Is there a gap in a qutrit chain with the move 02 ↔ 12?

Each site of an infinite chain has the states |0⟩, |1⟩, |2⟩, and H = Σhᵢ, where hᵢ acts on 2 consecutive sites as P₁ + (1/2)P₂, with orthogonal projectors on
P₁: |02⟩ + |12⟩
P₂: |11⟩
Bound Δ, the infimum of the positive spectrum over all finite defects and domain walls between zero-energy states.

All bounds are rounded outwards (lower ones down, upper ones up). The percentage width comes from the printed bounds.

The moves conserve the count N(2). Up to period 3, the repeating patterns on which no term acts are 0, 2, 01 and 001.

Upper bounds. H maps a finite defect in such patterns only to other shapes and positions of it, and any positive level among these is at least Δ. A search of thousands of defects for low levels gave these examples:
- …000 222… and …000 1 222… form a closed class, which stays in place. On it 2H = [[1,1], [1,1]]. Here there is 1 zero mode, and the next level is 1.
- …000 11 000… cannot move. On it H = 1/2.
- …000 10 222… and …000 11 222… form a closed class, which stays in place. On it 2H = [[1,1], [1,2]]. Here the lowest level is (3 − √5)/4 ≤ 0.190984.

On 3 sites, h₁+h₂ splits the strings on which it acts into connected classes:
002 012 (and 4 more with this spectrum): [[1,1], [1,1]]/2, eigenvalues 0, 1
011 (and 2 more with this spectrum): 1/2
102 112: [[1,1], [1,2]]/2, characteristic polynomial 4x² − 6x + 1, eigenvalues (3 − √5)/4, (3 + √5)/4
111: 1

A short certificate, checked exactly, is M = {h₁,h₂} + ΣᵢΣ_P aᵢ(P) g(P) Pᵢ ≥ 0, where h = Σg(P) P:
projector | g | a₁, a₂ | g − Σa
P₁ | 1 | 0.01, 0.81 | 0.18
P₂ | 1/2 | 0.31, 0.01 | 0.18
The anticommutators have total weight 1 at distance 1, as in H², and farther terms commute and have products ≥ 0. So the translates of M add up to at most H² − 0.18H, and Δ ≥ 0.18. On each class of connected states on which a term acts, M is
002 012 (and 1 more with this spectrum): [[81,81], [81,81]]/200, eigenvalues 0, 81/100
011 (and 1 more with this spectrum): 1/200
020 120 (and 2 more with this spectrum): [[1,1], [1,1]]/200, eigenvalues 0, 1/100
102 112: [[81,131], [131,212]]/200, characteristic polynomial 40000x² − 58600x + 11, eigenvalues 0.000188, 1.46
110: 31/200
111: 33/50

Lower bounds. Let εₘ be the least nonzero level of m consecutive terms with open ends. Terms more than 1 apart commute, so their products are ≥ 0, and ‖h‖ ≤ 1. Squaring the block and adding its translates, as Knabe did, then gives Δ ≥ (mεₘ − 1)/(m − 1). Gosset and Mozgunov's weights j(m + 1 − j) on the terms give (ε₇ − 1/12) at m = 7. More flexibly, a semidefinite program makes Σᵢⱼhᵢhⱼ/(m − |i − j|) − γΣhᵢ/m + Y⊗1 − 1⊗Y ≥ 0 on the block, where Y acts on the excited states of m − 1 terms, within each class of strings that they connect. Over all translates Y cancels and only distant products are missing, so H² ≥ γH and Δ ≥ γ.
m | largest matrix | εₘ ≥ | in the class of | Knabe | Gosset–Mozgunov | unknowns in Y | γ | seconds
2 | 2 | 0.1909 | 102 | none | none | 2 | 0.190982 | 0.04
3 | 4 | 0.1909 | 0102 | none | none | – | not run | 0.02
4 | 4 | 0.1909 | 00102 | none | none | – | not run | 0.04
5 | 8 | 0.1909 | 000102 | none | 0.0525 | – | not run | 0.1
6 | 8 | 0.1909 | 0000102 | 0.0290 | 0.0868 | – | not run | 0.2
7 | 16 | 0.1909 | 00000102 | 0.0560 | 0.107 | – | not run | 0.6

What mattered at m = 2. Each version of that inequality is limited by a worst block state (uncertified), whose products at distance 0, 1, … add up to about the best γ, in units of its energy. With Y = 0 it has 62, 38% of its energy on successive terms, whereas Y forces equal shares.
version | % of its energy in the leading parts of h | products by distance | γ
Y = 0 | P₂: 62, P₁: 38 | 0.689, −0.970 | none
full | P₂: 72, P₁: 28 | 0.638, −0.447 | 0.190982

So 0.190982 ≤ Δ ≤ 0.190984, a width of 0.0010% of the upper bound.